Casimir bounds for Fe₁₁ as a pair of 5-rings joined through a linking site

All 11 sites are Fe³⁺ (s = 5/2). H = Σ J Sᵢ·Sⱼ over 12 bonds (model values, cm⁻¹):
J = 50 on 1–2, 1–5, 2–3, 3–4, 4–5, 6–7, 6–10, 7–8, 8–9, 9–10
J = 20 on 1–11, 6–11
Bound E₀, the lowest of its 3.6×10⁸ energies, by splitting H into solvable pieces.

Bounds, including those in the coupled state's steps, are rounded outwards (lower ones down, upper ones up). Gaps, the slack and its shares come from the printed numbers.

If H is a sum of pieces, E₀ is at least the sum of their lowest eigenvalues. S(A) sums the spins on the sites A, so S(A)² = Σ s(s+1) + 2Σ Sᵢ·Sⱼ. Two such spins of sizes a and b, coupled to c (written a ⊗ b → c), have S(A)·S(B) = [c(c+1) − a(a+1) − b(b+1)]/2. Images are under the 8 symmetries generated by (7 10)(8 9), (2 5)(3 4) and (1 6)(2 7)(3 8)(4 9)(5 10).

Minimizing each bond, E₀ ≥ −10×50×(5/2)×(5/2 + 1) − 2×20×(5/2)×(5/2 + 1) = −4725. That would need S₁·S(2,5,11) = −3×8.75 = −26.25, below its minimum −21.25.

A star is a site with some of its neighbours. A linear program shares the couplings among stars:
  20 S₁·S(2,5,11) ≥ −20×(5/2)×(15/2 + 1) = −425; likewise S₆·S(7,10,11)
  5 S₁·S(2,5) ≥ −5×(5/2)×(5 + 1) = −75; likewise S₆·S(7,10)
  25 S₂·S(1,3) ≥ −25×(5/2)×(5 + 1) = −375; likewise S₅·S(1,4), S₇·S(6,8) and S₁₀·S(6,9)
  25 S₃·S(2,4) ≥ −25×(5/2)×(5 + 1) = −375; likewise S₄·S(3,5), S₈·S(7,9) and S₉·S(8,10)
Pairs in several pieces get their full J: 25 + 20 + 5 = 50 on 1–2; 2×25 = 50 on 2–3, 3–4 (and pairs equivalent by symmetry). So E₀ ≥ −2×425 − 2×75 − 4×375 − 4×375 = −4000.

S(A)², S(B)² and S(A)·S(B) commute, so mixed pieces are solvable too, bonded or not:
  −4.2 S(1,2,5)·S(3,4,11) + 1.3 S(1,2,5)² + 2.6 S(3,4,11)² is least at 1/2 ⊗ 1/2 → 1: −4.2×0.25 + 1.3×0.75 + 2.6×0.75 = 1.875 [2 images]
  −5.2 S(2,3)·S(1,5,11) + 3.8 S(2,3)² + 1.3 S(1,5,11)² is least at 0 ⊗ 1/2 → 1/2: −5.2×0 + 3.8×0 + 1.3×0.75 = 0.975 [4 images]
  19 S₁·S(2,5,11) + 3.4 S(2,5,11)² is least at 5/2 ⊗ 13/2 → 4: 19×(−18.75) + 3.4×48.75 = −190.5 [2 images]
  −1.8 S(1,2)·S(4,5) + 0.6 S(1,2)² + 0.9 S(4,5)² is least at 5 ⊗ 5 → 10: −1.8×25 + 0.6×30 + 0.9×30 = 0 [4 images]
  9.2 S₁·S(2,5) + 2.3 S(2,5)² is least at 5/2 ⊗ 5 → 5/2: 9.2×(−15) + 2.3×30 = −69 [2 images]
  22.4 S₂·S(1,3) + 5.6 S(1,3)² is least at 5/2 ⊗ 5 → 5/2: 22.4×(−15) + 5.6×30 = −168 [4 images]
  22.4 S₃·S(2,4) + 5.6 S(2,4)² is least at 5/2 ⊗ 5 → 5/2: 22.4×(−15) + 5.6×30 = −168 [4 images]
Pairs in several pieces get their full J: 22.4 + 19 + 9.2 + 2×2.6 + 1.2 − 1.8 − 5.2 = 50 on 1–2; 11.2 − 1.8 − 4.2 − 5.2 = 0 on 1–3, 2–4; 19 + 2×2.6 − 4.2 = 20 on 1–11; 2×22.4 + 7.6 + 1.8 − 4.2 = 50 on 2–3; 6.8 + 4.6 + 2.6 − 2×1.8 − 2×5.2 = 0 on 2–5; 6.8 + 2.6 − 4.2 − 5.2 = 0 on 2–11; 2×22.4 + 5.2 = 50 on 3–4; 5.2 − 5.2 = 0 on 3–11 (and pairs equivalent by symmetry). Subtract the squares' s(s+1) terms, 200.6×8.75 = 1755.25. So E₀ ≥ 2×1.875 + 4×0.975 − 2×190.5 − 2×69 − 4×168 − 4×168 − 1755.25 = −3610.6.

Any state's mean energy bounds E₀ from above. A collinear state with 2, 4, 7, 9, 11 down frustrates 1–5, 6–10 and gives −8×312.5 − 2×125 + 2×312.5 = −2125. In a coupled state Sᵢ acts as gᵢS(A) (projection theorem), with g = 1 at first. Joining A to B adds the energy K times the product S(A)·S(B), where K = Σ J gᵢgⱼ over the bonds between them:
  Align S(1,4) to 5: g = 1/2.
  Align S(6,8) to 5: g = 1/2.
  S₉ with S₁₀, 5/2 ⊗ 5/2 → 2: product (6 − 8.75 − 8.75)/2 = −5.75, K = 50, energy −287.5; g scales by 1/2 and 1/2.
  S(1,4) with S₅, 5 ⊗ 5/2 → 5/2: product (8.75 − 30 − 8.75)/2 = −15, K = 2×50×(1/2) = 50, energy −750; g scales by (30 − 15)/8.75 = 12/7 and −5/7.
  S₂ with S₃, 5/2 ⊗ 5/2 → 2: product (6 − 8.75 − 8.75)/2 = −5.75, K = 50, energy −287.5; g scales by 1/2 and 1/2.
  S₇ with S(9,10), 5/2 ⊗ 2 → 9/2: product (24.75 − 8.75 − 6)/2 = 5, K = 0, energy 0; g scales by (8.75 + 5)/24.75 = 5/9 and 4/9.
  S(2,3) with S₁₁, 2 ⊗ 5/2 → 9/2: product (24.75 − 6 − 8.75)/2 = 5, K = 0, energy 0; g scales by (6 + 5)/24.75 = 4/9 and 5/9.
  S(1,4,5) with S(2,3,11), 5/2 ⊗ 9/2 → 2: product (6 − 8.75 − 24.75)/2 = −13.75, K = 2×50×(2/9)×(6/7) + 20×(5/9)×(6/7) = 200/7, energy −2750/7; g scales by (8.75 − 13.75)/6 = −5/6 and 11/6.
  S(1…5,11) with S(7,9,10), 2 ⊗ 9/2 → 13/2: product (48.75 − 6 − 24.75)/2 = 9, K = 0, energy 0; g scales by (6 + 9)/48.75 = 4/13 and 9/13.
  S(1…5,7,9,10,11) with S(6,8), 13/2 ⊗ 5 → 3/2: product (3.75 − 48.75 − 30)/2 = −37.5, K = 2×50×(5/13)×(1/2) + 2×50×(2/13)×(1/2) + 20×(110/351)×(1/2) = 10550/351, energy < −1127.1.
So E₀ ≤ −2×287.5 − 750 − 2750/7 − 1127.1 < −2844.9, with S = 3/2.

method | certified E₀ | relative gap to −3323.7
12 bonds | ≥ −4725.0 | 42%
+ 17 stars | ≥ −4000.0 | 20%
22 pieces as above | ≥ −3610.6 | 8.6%
best mixed pieces found on pairs, ≤ 6 connected sites, stars or bicliques (<0.1 s) | ≥ −3608.6 | 8.6%
SDP, ⟨O†O⟩ ≥ 0 for O linear in the spins (15 moments, <0.1 s) | ≥ −3889.5 | 17%
SDP, O quadratic (298 moments, 0.3 s) | ≥ −3349.1 | 0.76%
collinear | ≤ −2125.0 | 36%
coupled | ≤ −2844.9 | 14%
matrix-product state (80 multiplets kept, S = 3/2, 3 s) | ≤ −3323.7 | 0

Uncertified ⟨Sᵢ·Sⱼ⟩, averaged over images, in the matrix-product state (coupled state in brackets): −5.74 (−5.05) on 1–2, −6.29 (−6.21) on 1–11, −6.86 (−6.55) on 2–3, −5.51 (−2.75) on 3–4. The last split's slack, −3323.7 + 3610.6 = 286.9, divides among its pieces by how far their means in that state (from unrounded correlations) exceed their minima:
piece | mean | minimum | share with images
−4.2 S(1,2,5)·S(3,4,11) + 1.3 S(1,2,5)² + 2.6 S(3,4,11)² | 39.6 | 1.875 | 26%
−5.2 S(2,3)·S(1,5,11) + 3.8 S(2,3)² + 1.3 S(1,5,11)² | 19 | 0.975 | 25%
22.4 S₂·S(1,3) + 5.6 S(1,3)² | −158.4 | −168 | 13%
22.4 S₃·S(2,4) + 5.6 S(2,4)² | −158.4 | −168 | 13%
−1.8 S(1,2)·S(4,5) + 0.6 S(1,2)² + 0.9 S(4,5)² | 7.7 | 0 | 11%
9.2 S₁·S(2,5) + 2.3 S(2,5)² | −59.8 | −69 | 6%
19 S₁·S(2,5,11) + 3.4 S(2,5,11)² | −183.4 | −190.5 | 5%
Rounding makes the shares total 99%.